Resonant atoms and molecules on the kagome lattice at filling 1

Each site of the infinite kagome lattice (corner-sharing triangles) holds any number of atoms a and molecules b, with n = n_a + 2n_b. A site has 4 neighbours.
H = −Σ_⟨ij⟩ K_ij + Σ u_i, with K_ij = a_i†a_j + ½b_i†b_j + h.c. and u = 8n(n − 1) + 8n_b − 2(b†a² + h.c.).
Bound e, the lowest energy per site at mean density ⟨n⟩ = 1.

Bounds and percentage ranges are rounded outwards (lower ends down, upper ends up). Gaps and other percentages come from the printed numbers.

Anderson's bound writes H as a sum of overlapping cluster Hamiltonians h, each at least its lowest level. A chemical potential handles the density: replacing u by v = u − n shifts e by −1. Each h conserves N = Σ n, so small N can be diagonalized (levels at or near the minimum are rounded down, to certified floors). For the tail of large N, h is bounded by a sum of one-site floors, since ±K_ij ≤ n_i + n_j, and b†a² + h.c. ≤ 4n_b + ¼n_a(n_a − 1) gives u ≥ −(15/2)n + (15/2)n².
A bond has h = −K₁₂ + ¼(v₁ + v₂). On |b, 0⟩, |a, a⟩, |a², 0⟩ (symmetrized) it is [5, 0, −½√2; 0, −1/2, −2; −½√2, −2, 7/2]. For N = 0…2 the lowest levels are 0, −1.25, −1.3402. For whole n the floor is 1.875n² − 3.125n ≥ 2n − 3.25 on each end, so h ≥ 2N − 6.5, which is at least −0.5 from N = 3 on. So e ≥ 1 + 2 × (−1.3402) ≥ −1.681.

For the star of bonds around a site, let h be 0.67u − 3.86n at the centre, plus the mean of 0.33u − 0.56n − 2K over its 4 neighbours. For N = 0…9 the lowest levels are 0, −4.112, −4.697, −5.098, −5.32, −5.3233, −4.818, −4.027, −2.988, −1.675. For whole n the floor is 5.025n² − 10.885n ≥ 2n − 7.86 on the centre and 0.61875n² − 1.25875n ≥ 2n − 4.2075 on each of 4 tips, so h ≥ 2N − 24.69, which is at least −4.69 from N = 10 on. The stars add up to H with u replaced by u − 4.42n, so e ≥ 4.42 − 5.3233 ≥ −0.904.

Trial states bound e from above. The best Gutzwiller product of one-site states that was found has probabilities P(0), P(1), … ≈ 0.096, 0.810, 0.093, 0.001, <0.001, … with |⟨a⟩| = 0.68 and |⟨b⟩| = 0.02. From its unrounded amplitudes, on-site energy 1.4974 and hopping −1.8663 give e ≤ −0.368. Products of clusters of 2 sites, holding 1/4 of the bonds, give −0.414. Those of 3 sites, holding 1/2 of the bonds, give −0.478.

In the table, a cluster's bonds first have equal weights within a class, each with its share of its ends. Then each u, n and bond gets its own weight. The chemical potential is optimized for every entry. Sectors up to the listed N are certified one by one, on symmetric states, which hold the lowest level by Perron–Frobenius. A double star is a bond and every bond that touches it. A star's rim is the bonds among its tips. 'With all neighbours' adds every adjacent site, and all bonds among them. Gaps from the reweighted bounds to −0.478 are relative to T = 1.83, the size of the hopping energy in the cluster product.
clusters | sites | N ≤ | states in the largest sector | e ≥ (equal) | e ≥ (reweighted) | gap | seconds
bonds | 2 | 18 | 195 | −1.681 | −1.681 | 66% | 0.2
pairs of adjacent bonds | 3 | 6 | 66 | −1.303 | −1.242 | 42% | 0.1
triangles | 3 | 6 | 27 | −1.239 | −1.239 | 42% | 0.04
stars | 5 | 9 | 494 | −0.956 | −0.904 | 23% | 0.3
stars with their rims | 5 | 9 | 955 | −1.004 | −0.904 | 23% | 0.4
double stars | 7 | 15 | 263886 | −0.880 | −0.817 | 19% | 170
bonds with all neighbours | 7 | 15 | 263886 | −0.933 | −0.817 | 19% | 190

Once averaged over the lattice's symmetries, a state has the same ⟨n⟩, ⟨u⟩ and ⟨K⟩ throughout each class, and reweighting exploits that. The optimum of the equally weighted double stars has these uncertified averages:
part | averages | its best share of the class's u or K
α: 2 sites of degree 4 | ⟨n⟩ = 1.00, ⟨u⟩ = 1.26 | 0.76
β: 1 site of degree 2 | ⟨n⟩ = 1.00, ⟨u⟩ = 1.01 | 0.10
γ: 4 sites of degree 1 | ⟨n⟩ = 1.00, ⟨u⟩ = 0.73 | 0.14
1 bond α–α | ⟨K⟩ = 0.88 | 0.27
2 bonds α–β | ⟨K⟩ = 1.00 | 0.24
4 bonds α–γ | ⟨K⟩ = 0.99 | 0.49
After reweighting, ⟨u⟩ = 1.16 on sites and ⟨K⟩ = 0.99 on bonds. Leaving the weights of n, of u or of the bonds unoptimized gives −0.841, −0.875 or −0.842. With all weights free, also making equivalent sites agree on every P(n) up to n = 4 adds nothing visible. At the reweighted optimum (−0.817) the 7-site cluster has N = 7, and P(n) ≈ 0.074, 0.852, 0.073, 0.001, <0.001, … on a site of degree 4, against 0.087, 0.828, 0.084, 0.001, <0.001, … in the cluster product. Thus −0.817 ≤ e ≤ −0.478, and the Gutzwiller bound is too high by 6.0% to 25% of T.

With the hopping scaled by s, using reweighted stars with their rims:
s | e ≥ | Gutzwiller e ≤
1/4 | −0.038 | 0.000
1/2 | −0.176 | 0.000
3/4 | −0.457 | −0.030
5/4 | −1.496 | −0.916
3/2 | −2.192 | −1.576
2 | −3.769 | −3.085
As e is concave in s, the true hopping energy at s = 1 is at least (−3.769 + 0.478)/1 = −3.291 and at most (−0.478 + 0.176)/0.5 = −0.604.